The best order of 4 unequal ions in a linear harmonic trap

4 classical particles move on the x axis: 1 of kind A (charge q = 2, trap energy x²), 1 of kind B (charge q = 3, trap energy 1.5x²), 1 of kind C (charge q = 4, trap energy 2x²) and 1 of kind D (charge q = 9, trap energy 4.5x²). A pair at distance r adds qq′/r. Find the order in the ground state, and enclose its energy E₀.

Bounds, including the cost of other orders, are rounded outwards (lower ones down, upper ones up), and the closest rival's energy down and its slack up. Percentages come from the printed bounds.

Clusters first. Write each trap energy as kx²/2. The k total 18, so Lagrange's identity bounds the trap energy below by Σ_pairs kk′r²/36, and each pair can be minimized alone.
pair | number | energy | best r | minimum
AB | 1 | (1/6)r² + 6/r | 2.621 | 3.4341
AC | 1 | (2/9)r² + 8/r | 2.621 | 4.5789
AD | 1 | (1/2)r² + 18/r | 2.621 | 10.3024
BC | 1 | (1/3)r² + 12/r | 2.621 | 6.8683
BD | 1 | (3/4)r² + 27/r | 2.621 | 15.4536
CD | 1 | r² + 36/r | 2.621 | 20.6049
So E₀ ≥ 61.24. The sum of a triple's three such pair energies has the minimum (certified as below) ACB 16.324 (×1), ADB 30.992 (×1), ADC 37.798 (×1), BDC 46.258 (×1). Each pair lies in 2 triples, and dividing the total by 2 gives E₀ ≥ 65.68.

In a fixed order each pair energy is convex in x′ − x, so it lies above its tangent at trial positions, a constant force qq′/r². The particles then decouple. With G the net force on one from the others, minimizing kx²/2 − Gx gives E ≥ E_trial − Σ (kx − G)²/(2k) for that whole order. Take ACDB at −2.9, −1.5, 0.48, 2.5. For each later particle, a row gives the distance, the pair energy and the force on that particle.
A₁ | 1.4, 5.71429, 4.082 | 3.38, 5.32544, 1.576 | 5.4, 1.11111, 0.206
C₂ | 1.98, 18.18182, 9.183 | 4, 3, 0.75
D₃ | 2.02, 13.36634, 6.617
particle | G | kx | slack
A₁ | −5.864 | −5.8 | 0.0010
C₂ | −5.851 | −6 | 0.0028
D₃ | 4.142 | 4.32 | 0.0018
B₄ | 7.573 | 7.5 | 0.00089
The rows' pair energies sum to 12.15084 + 21.18182 + 13.36634, and the trap adds 23.32180. The minimum for ACDB is therefore in [70.0143, 70.0208].

trial for ACDB | lower | upper | gap/E₀
equal spacing 1.8 from −3.1, matched to the equilibrium | 66.3 | 71.0 | 6.7%
equilibrium rounded to 0.1 | 69.981 | 70.030 | 0.070%
equilibrium rounded to 0.01 | 70.0143 | 70.0208 | 0.0093%
equilibrium rounded to 0.001 | 70.019761 | 70.019775 | 2.0×10⁻⁵%
Measured from the final upper bound, the cluster bounds leave 13% and 6.2%.

The closest rival, ABDC, taken at −2.93, −1.66, 0.19, 2.29, has the unbalanced forces −0.003, 0.042, −0.135, 0.066, so it can't go below its energy less its slack, 70.170 − 0.002 = 70.168. Certifying all 12 orders (up to reflection) at their equilibria, in interval arithmetic, took 0.01 s.
rank | order | spacings | E, at least
1 | ACDB | 1.41, 1.97, 2.03 | 70.019770
2 | ABDC | 1.27, 1.85, 2.11 | 70.170
3 | ADCB | 1.95, 1.94, 1.49 | 70.299
4 | BADC | 1.20, 1.66, 2.10 | 70.478
5 | BDAC | 2.02, 1.63, 1.28 | 70.651
6 | ADBC | 1.95, 1.79, 1.43 | 70.663
7 | ABCD | 1.23, 1.33, 1.92 | 72.04
8 | ACBD | 1.37, 1.32, 1.77 | 72.14
9 | BACD | 1.15, 1.17, 1.91 | 72.43
10 | BCAD | 1.45, 1.16, 1.59 | 72.50
11 | CABD | 1.22, 1.03, 1.75 | 72.97
12 | CBAD | 1.38, 1.03, 1.58 | 72.97
The first equilibrium's energy is at most 70.019771. So 70.019770 ≤ E₀ ≤ 70.019771, and the ground state is ACDB. Any inequivalent order costs at least 0.15 more, about 0.21% of E₀.